Lower bounds from spin-reflection positivity for a seven-site cluster with 15 bonds in the attractive Hubbard model

The seven sites have one orbital each, and the 15 bonds are 1–2–…–7, 1–4, 1–5, 1–7, 2–6, 2–7, 3–6, 3–7, 4–7 and 5–7. The Hamiltonian is H = −t Σ hᵢⱼ + U Σ nᵢ↑nᵢ↓, where hᵢⱼ = Σσ (c†ᵢσ cⱼσ + h.c.) hops along a bond. Here t = 1 and U = −3, so energies are in units of t.

E(N) is the lowest energy of this finite lattice model with N electrons. We certify E(8) and its even neighbours.

Bounds are rounded outwards (lower ones down, upper ones up), unless marked ≈. Differences and percentages come from the printed numbers, and errors marked < are rounded up.

Every multiplet of 8 electrons has a state with four of each spin. Its amplitudes form a 35×35 matrix W, indexed by the up and down occupations a and b. H acts as L(W) = TW + WT + D∘W, where T is the one-body operator for four spinless fermions, ∘ multiplies entries and D(a, b) = −3a·b. So D is minus a Gram matrix.

Replacing a Hermitian W by |W| can't raise that term and changes no other, so some lowest state has W₀ ⪰ 0 (Lieb). If W ≻ 0 and L(W) ⪰ eW, then E(8) tr(W₀W) = tr(W₀L(W)) ≥ e tr(W₀W). This matrix form of Barta's bound needs only 35×35 factorizations for 1,225 amplitudes. The one-electron levels are −4.372, −1, 0 (twice), 1.372 and 2 (twice). W = 1 has L(W) = 2T − 12, so the lowest four give e ≈ 2×(−5.372) − 12 = −22.744. The best determinant found gives −18.08677 and a converged Lanczos vector −18.81388. Errors below are measured from the latter, as shares of the correlation energy between the two, 0.72711.

The matrix exp(−βT) is a number-projected BCS state, and multiplying its entries by exp(−gD), a Gutzwiller factor, keeps it positive. With tr W² = 1 and δ = 10⁻⁷ added to the diagonal, the largest e and the Rayleigh quotient bracket E(8) (a dash is below −100):

β | g = 0 | g = 0.05 | g = 0.1 | g = 0.2 | g = 0.3
0.3 | [−20.0, −17.3] | [−20.2, −17.0] | [−20.4, −16.7] | [−20.9, −15.8] | [−21.2, −15.0]
0.5 | [−39, −18.03] | [−19.52, −17.95] | [−19.68, −17.7] | [−20.2, −17.0] | [−20.6, −16.1]
0.7 | [–, −18.27] | [−22.9, −18.34] | [−19.26, −18.25] | [−19.73, −17.6] | [−20.2, −16.7]
1.5 | [–, −18.19] | [−38, −18.52] | [−24.4, −18.69] | [−19.9, −18.57] | [−19.60, −17.93]
3 | [–, −18.00] | [−57, −18.38] | [−33, −18.61] | [−33, −18.63] | [−32, −18.14]
10 | [–, −17.98] | [–, −18.36] | [–, −18.60] | [–, −18.63] | [–, −18.14]

The best lower bound here, at β = 0.7 and g = 0.1, errs by 61%, and the best upper bound, at β = 1.5 and g = 0.1, by 17%. The latter state's own lower bound is worse than that of W = 1. Lanczos vectors grown from W = 1 needn't be positive, so δ is tuned for their lower bounds.

steps | least eigenvalue of W | δ | E(8) ≥ | error | E(8) ≤ | error
4 | −0.01 | 0.1 | −19.68 | 119% | −18.028 | 108%
8 | −0.003 | 0.1 | −19.32 | 70% | −18.795 | 2.6%
12 | 0.002 | 0.003 | −18.876 | 8.5% | −18.81385 | 0.0041%
16 | 0.002 | 10⁻⁴ | −18.8164 | 0.35% | −18.81388 | <0.002%

After 36 Lanczos steps, W's eigenvalues begin 0.922, 0.247, 0.149, 0.149 and 0.117. With δ = 10⁻⁷ it proves −18.81389 ≤ E(8) ≤ −18.81388, in 0.02 s. Other sectors go the same way.

N | size of W | free electrons | E(N) ≥ | E(N) ≤ | E(N) − E(N − 2)
2 | 7 | −8.744 | −9.3539 | −9.3538 | –
4 | 21 | −10.744 | −13.2088 | −13.2087 | [−3.8550, −3.8548]
6 | 35 | −10.744 | −16.1395 | −16.1394 | [−2.9308, −2.9306]
8 | 35 | −10.744 | −18.8139 | −18.8138 | [−2.6745, −2.6743]
10 | 21 | −8.000 | −19.7851 | −19.7850 | [−0.9713, −0.9711]
12 | 7 | −4.000 | −20.4541 | −20.4540 | [−0.6691, −0.6689]

So at N = 8 the next pair costs 1.7030 to 1.7034 more than the last, against 2.744 for free electrons.